The saturation field of the spin-1 XXZ J₁–J₂ chain with single-ion anisotropy

Each site n ∈ ℤ has a spin Sₙ of length 1 (ħ = 1), and

H = H₀ − h Sᶻ_total, with H₀ = Σₙ [SˣₙSˣₙ₊₁ + SʸₙSʸₙ₊₁ + 3 SᶻₙSᶻₙ₊₁ + 0.5 (SˣₙSˣₙ₊₂ + SʸₙSʸₙ₊₂) + 1.5 SᶻₙSᶻₙ₊₂ + (Sᶻₙ)²].

Bracket h_sat, the least h at which the polarized state is a ground state.

Upper bounds are rounded up, after adding a tiny safety margin.

The polarized state has ⟨H₀⟩ = 3 × 1 + 1.5 × 1 + 1 = 5.5 per site. A magnon (one spin lowered by a step) of momentum k costs h + T(k), with T(k) = −10 + 2 cos k + cos 2k.

With u = cos k, h + T = h + 2u² + 2u − 11. This is h − 7 at k = 0 and h − 11 at k = π. Over all k, the largest root in h occurs at cos k = −1/2. Below it a magnon lowers the energy, so h_sat ≥ h₁ = 11.5, where h + T = 2(u + 0.5)².

For each spin let ν = s − Sᶻ and β = S⁺/√(2s). Then, summing the quadratic form over sites, H = const + β†(h + T)β + V, with

V = Σₙ [3 νₙνₙ₊₁ + 1.5 νₙνₙ₊₂ + (h − 8) νₙ(νₙ − 1)/2].

At h = 11.5, with |A|² = A†A, β†(h + T)β = Σₙ [(1/4) |S⁺ₙ + S⁺ₙ₊₁ + S⁺ₙ₊₂|²]. Every part is nonnegative at h₁, so h_sat = h₁ exactly.

For comparison, H is the sum of the translates of

K = (1/2) (Sˣ₁Sˣ₂ + Sʸ₁Sʸ₂ + Sˣ₂Sˣ₃ + Sʸ₂Sʸ₃ + Sˣ₁Sˣ₃ + Sʸ₁Sʸ₃) + (3/2) (Sᶻ₁Sᶻ₂ + Sᶻ₂Sᶻ₃ + Sᶻ₁Sᶻ₃) + (1/3) [(Sᶻ₁)² + (Sᶻ₂)² + (Sᶻ₃)²] − h[(1/3) (Sᶻ₁ + Sᶻ₂ + Sᶻ₃)],

whose polarized state lies below all its states with 1, 2, 3 and 4 magnons beyond h ≈ 11.50000, 9.660, 7.333 and 4.830 respectively (no larger number needs more than the highest of these), so h_sat ≤ 11.50001.

With coupling g on (Sᶻₙ)², the cluster S₁…S₅ confirms each h₁ as h_sat to 0.00001:

g | h₁ | reached at
−1 | 9.5 | cos k = −1/2
0.25 | 10.75 | cos k = −1/2
0.5 | 11 | cos k = −1/2
1.5 | 12 | cos k = −1/2
2 | 12.5 | cos k = −1/2
3 | 13.5 | cos k = −1/2